A correlation in the hard-core lattice gas on the pyrochlore lattice with two types of bond

The infinite pyrochlore lattice has sites A, B, C and D in each cell (x,y,z). With a bare letter meaning cell 0, the bonds of type 1 are the translates of A–C, A–C(0,−1,0), A–D, A–D(0,0,−1), B–C, B–C(1,−1,0), B–D and B–D(1,0,−1); those of type 2 are the translates of A–B, A–B(−1,0,0), C–D and C–D(0,1,−1). Each site holds n = 0 or 1 particles. The Boltzmann weight has a factor (1 − nᵢnⱼ) for each bond of type 1, (2/3)^(nᵢnⱼ) for each bond of type 2 and (1/2)^nᵢ for each site. Bound ⟨nᵢnⱼ⟩ on sites A and B, averaged over the lattice's symmetries, in any periodic Gibbs state.

Bounds are rounded outwards (lower ones down, upper ones up), and the gaps between them come from the printed numbers.

Averaging over lattice symmetries keeps a state Gibbs. In a Gibbs state any finite set of free sites has Boltzmann probabilities given its boundary (the Dobrushin–Lanford–Ruelle equations), but the boundary's distribution is unknown. So any quantity's average lies between its least and greatest conditional mean, and terms that average to zero by symmetry may be added to it first. The tables give these conditional means, with one boundary state for each distinct row of means, and in each ⟨X⟩ is the wanted average. Boundary states that break an exclusion, or leave the free sites no allowed state, cannot occur and are left out.

Let site 0 = A be free, with the boundary 1 = C, 2 = C(0,−1,0), 3 = D, 4 = D(0,0,−1), 5 = B, 6 = B(−1,0,0). Take X = (n₀n₅ + n₀n₆)/2, Y = n₀, V = (n₅ + n₆)/2 and W = (n₁ + n₂ + n₃ + n₄)/4. By symmetry ⟨Y⟩ = ⟨V⟩ and ⟨Y⟩ = ⟨W⟩.
boundary | odds 0:1 | X | Y | V | W | X + (2/9)(Y − V) − (1/18)(Y − W)
000000 | 2:1 | 0 | 1/3 | 0 | 0 | 1/18
000001 | 3:1 | 1/8 | 1/4 | 1/2 | 0 | 1/18
000011 | 9:2 | 2/11 | 2/11 | 1 | 0 | −0.010
000100 | 1:0 | 0 | 0 | 0 | 1/4 | 0.014
000110 | 1:0 | 0 | 0 | 1/2 | 1/4 | −0.097
001100 | 1:0 | 0 | 0 | 0 | 1/2 | 0.028
010110 | 1:0 | 0 | 0 | 1/2 | 1/2 | −0.083
011100 | 1:0 | 0 | 0 | 0 | 3/4 | 0.042
111100 | 1:0 | 0 | 0 | 0 | 1 | 1/18
X is least at 000000, 000100 and five other rows, so ⟨X⟩ ≥ 0. X + (2/9)(Y − V) − (1/18)(Y − W) is greatest at 000000, 000001 and 111100, so ⟨X⟩ ≤ 1/18.

Let sites 0 = C(0,−1,0) and 1 = A be free, with the boundary 2 = A(0,−1,0), 3 = B(0,−1,0), 4 = B(−1,0,0), 5 = D(0,−1,0), 6 = D(0,0,−1), 7 = C, 8 = D, 9 = B. Take X = (n₀n₅ + n₁n₉)/2, Y = (n₀ + n₁)/2, V = (n₅ + n₉)/2 and W = (n₄ + n₆)/2. By symmetry ⟨Y⟩ = ⟨V⟩ and ⟨Y⟩ = ⟨W⟩.
boundary | odds 00:01:10 | X | Y | V | W | X + (5/24)(Y − V) − (1/24)(Y − W)
00000000 | 2:1:1 | 0 | 1/4 | 0 | 0 | 1/24
00000001 | 6:2:3 | 1/11 | 5/22 | 1/2 | 0 | 0.025
00000010 | 2:0:1 | 0 | 1/6 | 0 | 0 | 0.028
00001000 | 3:0:1 | 0 | 1/8 | 0 | 1/2 | 1/24
00001001 | 3:0:1 | 0 | 1/8 | 1/2 | 1/2 | −0.063
00010001 | 3:1:1 | 1/5 | 1/5 | 1 | 0 | 0.025
00010010 | 3:0:1 | 1/8 | 1/8 | 1/2 | 0 | 1/24
00011000 | 9:0:2 | 1/11 | 1/11 | 1/2 | 1/2 | 0.023
00011001 | 9:0:2 | 1/11 | 1/11 | 1 | 1/2 | −0.081
00100010 | 1:0:0 | 0 | 0 | 0 | 1/2 | 0.021
00110010 | 1:0:0 | 0 | 0 | 1/2 | 1/2 | −0.083
01000010 | 1:0:0 | 0 | 0 | 0 | 0 | 0
X is least at 00000000, 00000010 and five other rows, so ⟨X⟩ ≥ 0. X + (5/24)(Y − V) − (1/24)(Y − W) is greatest at 00000000, 00001000 and 00010010, so ⟨X⟩ ≤ 1/24.

Let sites 0 = B(−1,0,0) and 1 = A be free, with the boundary 2 = C(−1,0,0), 3 = C(0,−1,0), 4 = D(−1,0,0), 5 = D(0,0,−1), 6 = A(−1,0,0), 7 = C, 8 = D, 9 = B. Take X = n₀n₁, Y = (n₀ + n₁)/2, V = (n₂ + n₃ + n₄ + n₅ + n₆ + n₇ + n₈ + n₉)/8 and W = (n₂ + n₄ + n₇ + n₈)/4. By symmetry ⟨Y⟩ = ⟨V⟩ and ⟨Y⟩ = ⟨W⟩.
boundary | odds 00:01:10:11 | X | Y | V | W | X − (1/14)(Y − V) − (5/36)(Y − W) | X − (2/19)(Y − V) + (1/38)(Y − W)
00000000 | 6:3:3:1 | 1/13 | 4/13 | 0 | 0 | 0.012 | 1/19
00000001 | 18:6:9:2 | 2/35 | 19/70 | 1/8 | 0 | 0.009 | 0.049
00000010 | 2:0:1:0 | 0 | 1/6 | 1/8 | 1/4 | 13/1512 | −0.007
00000110 | 2:0:1:0 | 0 | 1/6 | 1/4 | 1/2 | 0.052 | 0
00001001 | 27:9:9:2 | 2/47 | 11/47 | 1/4 | 0 | 0.011 | 0.050
00001010 | 3:0:1:0 | 0 | 1/8 | 1/4 | 1/4 | 0.026 | 0.010
00001110 | 3:0:1:0 | 0 | 1/8 | 3/8 | 1/2 | 0.070 | 0.016
00010000 | 1:0:0:0 | 0 | 0 | 1/8 | 0 | 0.009 | 0.013
00010001 | 1:0:0:0 | 0 | 0 | 1/4 | 0 | 0.018 | 0.026
00010010 | 1:0:0:0 | 0 | 0 | 1/4 | 1/4 | 0.053 | 0.020
00010110 | 1:0:0:0 | 0 | 0 | 3/8 | 1/2 | 0.096 | 0.026
00011001 | 1:0:0:0 | 0 | 0 | 3/8 | 0 | 0.027 | 0.039
00011010 | 1:0:0:0 | 0 | 0 | 3/8 | 1/4 | 0.062 | 0.033
00011110 | 1:0:0:0 | 0 | 0 | 1/2 | 1/2 | 0.105 | 0.039
00100010 | 1:0:0:0 | 0 | 0 | 1/4 | 1/2 | 0.087 | 0.013
00100110 | 1:0:0:0 | 0 | 0 | 3/8 | 3/4 | 0.131 | 0.020
00110110 | 1:0:0:0 | 0 | 0 | 1/2 | 3/4 | 0.140 | 0.033
01011001 | 1:0:0:0 | 0 | 0 | 1/2 | 0 | 0.036 | 1/19
01011010 | 1:0:0:0 | 0 | 0 | 1/2 | 1/4 | 0.070 | 0.046
01011110 | 1:0:0:0 | 0 | 0 | 5/8 | 1/2 | 0.114 | 1/19
01110110 | 1:0:0:0 | 0 | 0 | 5/8 | 3/4 | 0.149 | 0.046
10100110 | 1:0:0:0 | 0 | 0 | 1/2 | 1 | 0.175 | 0.026
10110110 | 1:0:0:0 | 0 | 0 | 5/8 | 1 | 0.184 | 0.039
11110110 | 1:0:0:0 | 0 | 0 | 3/4 | 1 | 0.192 | 1/19
X − (1/14)(Y − V) − (5/36)(Y − W) is least at 00000010, so ⟨X⟩ ≥ 13/1512. X − (2/19)(Y − V) + (1/38)(Y − W) is greatest at 00000000, 01011001 and two other rows, so ⟨X⟩ ≤ 1/19.

Using every such identity gives a linear program for the boundary states' probabilities. Each row below adds one set of free sites, which replaces any that it contains. Gaps are relative to |⟨nᵢnⱼ⟩|, which is 0.0262 at the last row's midpoint.
region added | unknowns | ⟨nᵢnⱼ⟩ ≥ | ⟨nᵢnⱼ⟩ ≤ | gap | time
each single site | 11 | 0.000 | 0.048 | 183% | <0.01 s
B(−1,0,0), A | 37 | 0.011 | 0.045 | 130% | 0.01 s
C(0,−1,0), A | 77 | 0.019 | 0.038 | 73% | 0.03 s
A, B, A(1,0,0) | 159 | 0.019 | 0.038 | 73% | 0.05 s
C(0,−1,0), B(−1,0,0), A | 259 | 0.022 | 0.038 | 61% | 0.1 s
B(−1,0,0), A, B, A(1,0,0) | 588 | 0.022 | 0.038 | 61% | 0.5 s
B(0,−1,0), C(0,−1,0), A(1,−1,0), A, B | 1,554 | 0.0241 | 0.0282 | 16% | 3 s
B(0,−1,0), C(0,−1,0), A(1,−1,0), C(1,−1,0), A, B | 966 | 0.0242 | 0.0281 | 15% | 1 s

In row 5, the range is [0.000, 0.077] from one region and its own symmetries alone, [0.014, 0.045] with identities between single sites and [0.021, 0.038] with those between pairs. With the weight (2/3)^(nᵢnⱼ) changed to w^(nᵢnⱼ), row 5 gives [0.010, 0.017] at w = 1/3, [0.016, 0.027] at w = 1/2, [0.027, 0.047] at w = 4/5 and [0.029, 0.053] at w = 7/8.